Handy–Bessis bounds for a superconducting island with Josephson energy −10 cos φ − 4 cos 2φ − 2 cos 3φ

A superconducting island has H = 4n² + V in units of its charging energy e²/2C, with V = −10 cos φ − 4 cos 2φ − 2 cos 3φ. The phase φ has period 2π, and n = −i d/dφ counts Cooper pairs, with no cut-off. V has a local minimum of −16.0 at φ = 0; a local maximum of 8.00 at φ = π. Bound the lowest level, E₀.

Bounds, including derived ones, are rounded outwards (lower ones down, upper ones up). Widths come from the printed numbers.

The lowest state has no node, so cₜ = ∫ψ cos tφ dφ are the moments of a positive measure. For a test function h, (H − E)h = R with
  R = −4h″ + (−10 cos φ − 4 cos 2φ − 2 cos 3φ − E)h.
At E = E₀, ∫Rψ dφ = 0. Taking h = cos tφ gives
  −cₜ₊₃ − 2cₜ₊₂ − 5cₜ₊₁ + [4t² − E]cₜ − 5cₜ₋₁ − 2cₜ₋₂ − cₜ₋₃ = 0
With c₀ = 1, in terms of E, c₁ and c₂,
  c₃ = −0.5E − 5c₁ − 2c₂
  c₄ = −5 + E + 12c₁ − Ec₁ − 2c₂
  c₅ = 8 + 0.5E − 5c₁ + 2Ec₁ + 30c₂ − Ec₂
  c₆ = 8 − 24E + 0.5E² − 232c₁ + 6Ec₁ − 127c₂ + 4Ec₂
  c₇ = −376 + 117E − 2E² + 1281c₁ − 98Ec₁ + E²c₁ − 16c₂ − Ec₂

Their Toeplitz matrix must be positive. Where that fails, some h has R > 0, which the integral above forbids at E₀. At E = −10,
  h = 9.7 + 3 cos 2φ + cos 3φ
  h″ = −12 cos 2φ − 9 cos 3φ
  R = 90 − 117 cos φ + 34.2 cos 2φ + 11.6 cos 3φ − 11 cos 4φ − 5 cos 5φ − cos 6φ
R is positive, with minimum 1.8 at φ = 0. As h > 0 too, the local energy E + R/h exceeds E, and E₀ > −10 (Barta).
At E = −8.2,
  h = 72.8 + 90 cos φ + 38 cos 2φ + 12 cos 3φ + 3 cos 4φ + cos 5φ
  h″ = −90 cos φ − 152 cos 2φ − 108 cos 3φ − 48 cos 4φ − 25 cos 5φ
  R = 58.96 − 65 cos φ + 21.4 cos 2φ − 2.2 cos 3φ − 14.4 cos 4φ + 31.2 cos 5φ − 23 cos 6φ − 5 cos 7φ − cos 8φ
R is positive, with minimum 0.85 at φ ≈ ±0.850. Also h > 0, so E₀ > −8.2.
At E = −6,
  h = −1 − 7 cos φ − cos 2φ − cos 3φ
  h″ = 7 cos φ + 4 cos 2φ + 9 cos 3φ
  R = 32 − 38 cos φ + 29 cos 2φ − 21 cos 3φ + 14 cos 4φ + 3 cos 5φ + cos 6φ
R is positive, with minimum 1.6 at φ ≈ ±0.639. Here h changes sign at φ ≈ ±1.57. Kept only where h < 0, so that hR < 0, the test function is a trial state of energy below E, so E₀ < −6.
At E = −7.9,
  h = −64 − 96 cos φ − 37 cos 2φ − 12 cos 3φ − 3 cos 4φ − cos 5φ
  h″ = 96 cos φ + 148 cos 2φ + 108 cos 3φ + 48 cos 4φ + 25 cos 5φ
  R = 60.4 − 61.4 cos φ + 14.7 cos 2φ − 4.8 cos 3φ + 19.3 cos 4φ − 31.9 cos 5φ + 23 cos 6φ + 5 cos 7φ + cos 8φ
R is positive, with minimum 2.1 at φ ≈ ±0.432. Here h changes sign at φ ≈ ±2.52, so E₀ < −7.9.
The table has the best bounds found as more moments are used, each with an exactly checked h. Diagonalization guides the search for E. The interval's width is relative to the first excitation energy, E₁ − E₀ ≈ 12.2.

moments up to | largest parity block | E₀ | width | seconds
harmonic 4 | 3 | [−14.2, 4.1] | 1.5 | 0.03
harmonic 6 | 4 | [−9.3, −6.4] | 0.24 | 0.03
harmonic 8 | 5 | [−8.18, −7.94] | 0.020 | 0.04
harmonic 10 | 6 | [−8.067, −8.055] | 9.8×10⁻⁴ | 0.05
harmonic 12 | 7 | [−8.06098, −8.06063] | 2.9×10⁻⁵ | 0.07
harmonic 14 | 8 | [−8.0608059, −8.0607981] | 6.4×10⁻⁷ | 0.07
harmonic 16 | 9 | [−8.0608021, −8.0608019] | 1.6×10⁻⁸ | 0.08

Perturbation theory about the free island multiplies its lowest state by 1 + h₁ + h₂ + …, with
  h₁ = (90 cos φ + 9 cos 2φ + 2 cos 3φ)/36
  h₂ = (428400 cos φ + 247500 cos 2φ + 45000 cos 3φ + 13275 cos 4φ + 936 cos 5φ + 100 cos 6φ)/259200
Its partial sums, of the terms as rounded, compare with the best bounds on E₀ as follows.

order | energy term | sum | (sum − nearer bound)/(E₁ − E₀)
0 and 1 | 0 | 0 | 0.66
2 | −235/18 ≈ −13.056 | −13.056 | −0.41
3 | −745/72 ≈ −10.347 | −23.403 | −1.3
4 | ≈ 27.842 | 4.439 | 1.0
5 | ≈ 76.026 | 80.465 | 7.3
6 | ≈ −88.703 | −8.238 | −0.015

Let E* be the lowest level for V = −10 cos φ − 2 cos 2φ − 2 cos 3φ. With test functions h,
  R = −4h″ + (−10 cos φ − 2 cos 2φ − 2 cos 3φ − E)h
  −cₜ₊₃ − cₜ₊₂ − 5cₜ₊₁ + [4t² − E]cₜ − 5cₜ₋₁ − cₜ₋₂ − cₜ₋₃ = 0
  c₃ = −0.5E − 5c₁ − c₂
  c₄ = −5 + 0.5E + 8c₁ − Ec₁ − 5c₂
  c₅ = 4 + 2E + 11c₁ + Ec₁ + 26c₂ − Ec₂
At E = −7.13,
  h = 103 + 120 cos φ + 45 cos 2φ + 13 cos 3φ + 3 cos 4φ + cos 5φ
  h″ = −120 cos φ − 180 cos 2φ − 117 cos 3φ − 48 cos 4φ − 25 cos 5φ
  R = 76.39 − 100.4 cos φ + 45.85 cos 2φ − 6.31 cos 3φ − 21.61 cos 4φ + 34.13 cos 5φ − 21 cos 6φ − 4 cos 7φ − cos 8φ
R is positive, with minimum 2.1 at φ = 0. Also h > 0, so E* > −7.13.
At E = −6.9,
  h = −95 − 133 cos φ − 44 cos 2φ − 14 cos 3φ − 3 cos 4φ − cos 5φ
  h″ = 133 cos φ + 176 cos 2φ + 126 cos 3φ + 48 cos 4φ + 25 cos 5φ
  R = 67.5 − 85.7 cos φ + 54.4 cos 2φ − 41.6 cos 3φ + 39.3 cos 4φ − 33.9 cos 5φ + 22 cos 6φ + 4 cos 7φ + cos 8φ
R is positive, with minimum 2.6 at φ ≈ ±0.450. Here h changes sign at φ ≈ ±2.67, so E* < −6.9.
Moments up to harmonic 16 put E* in [−7.0175101, −7.0175099], and E* − E₀ in [1.0432918, 1.0432922].